How a potential on H polarizes the rest of HMgF

HMgF is linear, in the order H–Mg–F along z. It has Mg–H = 1.68 Å and Mg–F = 1.76 Å. Ĥ is the Coulomb Hamiltonian of 10 electrons (12 more are frozen) in 9 orbitals: 5σ² 6σ² 2π⁴ 7σ² of Hartree–Fock (RHF) in cc-pVDZ, and the 4 virtual combinations closest to the ANO-RCC-MB space. Its rounded integrals define a finite-basis problem, not the continuum one. Energies are in Eh, with totals counted from E(RHF) = −299.679 Eh. The Fock levels are 5σ −1.451 (92% on F), 6σ −0.568 (96% on F), 2π −0.542 (98% on F), 7σ −0.412 (59% on H), 3π 0.094 (98% on Mg), 8σ 0.142 (81% on Mg) and 9σ 0.419 (68% on Mg). Percentages are uncertified weights of orbitals on atoms and, below, of vectors in excitations i → a of the RHF determinant (only the largest are listed).

ψ is the lowest of 1436 ¹A₁ states (in C₂v), with energy E₀. Let O_b be the number of valence electrons on atom b, in Löwdin-orthogonalized projections of the valence ANO-RCC-MB functions. Adding −εO_a to Ĥ, where a is H, changes ⟨O_b⟩ by εR_b to first order. Bound R_b, first when b is Mg. Bounds are rounded outwards. Widths are taken from the printed bounds; other table entries, intermediate steps and diagnostics use unrounded values.

As an exception, the self-response's ratio to the uncoupled one comes from the printed numbers. Its range is rounded outwards.

R_b = 2⟨f|K⁻¹|g⟩, where K = Ĥ − E₀, and f and g are the parts of O_aψ and O_bψ orthogonal to ψ. An untimed diagonalization, then verified, supplies ψ and the gap in K ⪰ Δ for each symmetry in which f has a part:
symmetry | states | lowest state | Δ | f consists of | ‖f‖ | ‖g‖ | ⟨f, g⟩
¹A₁ | 1435 | 76% 7σ → 8σ | 0.333 | 70% 7σ → 9σ and 28% 7σ → 8σ | 0.6061 | 0.7976 | −0.3656

For any x and y, with residuals r = f − Kx and s = g − Ky, J = ⟨f, y⟩ + ⟨x, s⟩ is off by ⟨r|K⁻¹|s⟩. As ‖2K⁻¹ − 1/Δ‖ ≤ 1/Δ, R_b lies in 2J + (⟨r, s⟩ ± ‖r‖‖s‖)/Δ (Barnsley–Robinson). With x = y = 0 this is (−0.3656 ± 0.6061×0.7976)/0.333 ≈ [−2.55, 0.36]. Taking x = f/ω, with f's mean excitation energy ω = 0.553, and y likewise, gives −1.3308 + (−0.008289 ± 0.1479×0.4299)/0.333 ≈ [−1.55, −1.16]. Later rows make J stationary in larger spaces: the span of O_cψ over all atoms c, or excitations of the determinant. Widths are relative to the uncertified R_b = −1.42.
x and y | dimension | ms | 2J | centre shift | ± | R_b | relative width | R_a
x = y = 0 | 0 | 3 | 0 | −1.098 | 1.452 | [−2.55, 0.36] | 205% | [0.00, 2.21]
x ∝ f, y ∝ g | 1 | 6 | −1.331 | −0.025 | 0.191 | [−1.55, −1.16] | 27% | [1.32, 1.46]
span of all O_cψ | 2 | 4 | −1.329 | −0.051 | 0.135 | [−1.52, −1.24] | 20% | [1.32, 1.46]
singles | 8 | 210 | −1.335 | −0.135 | 0.273 | [−1.75, −1.19] | 39% | [1.34, 1.63]
up to doubles | 77 | 180 | −1.381 | −0.106 | 0.141 | [−1.63, −1.34] | 20% | [1.39, 1.59]
up to triples | 297 | 17 | −1.4145 | −0.0129 | 0.0181 | [−1.446, −1.409] | 2.6% | [1.422, 1.442]
up to quadruples | 750 | 29 | −1.417341 | −0.000116 | 0.000306 | [−1.41777, −1.41715] | 0.044% | [1.42434, 1.42458]
up to quintuples | 1162 | 56 | −1.4173566 | −0.0000144 | 0.0000309 | [−1.417402, −1.417340] | 0.0044% | [1.424357, 1.424374]

For all atoms, beside the uncertified sum over uncoupled RHF orbitals:
b | bonds from H | ⟨f, g⟩ | uncoupled | x ∝ f, y ∝ g | span of all O_cψ | up to quintuples | first of all the trial spaces to fix the sign
H | 0 | 0.3674 | 1.328 | [1.32, 1.46] | [1.32, 1.46] | [1.424357, 1.424374] | x ∝ f, y ∝ g
Mg | 1 | −0.3656 | −1.318 | [−1.55, −1.16] | [−1.52, −1.24] | [−1.417402, −1.417340] | x ∝ f, y ∝ g
F | 2 | −0.0017 | −0.010 | [−0.15, 0.12] | [−0.14, 0.12] | [−0.007023, −0.006966] | up to quadruples

Alternation of the sign with the number of bonds provably fails at F. By the best bounds on R_a, the self-response is 1.07 to 1.08 times the uncoupled one.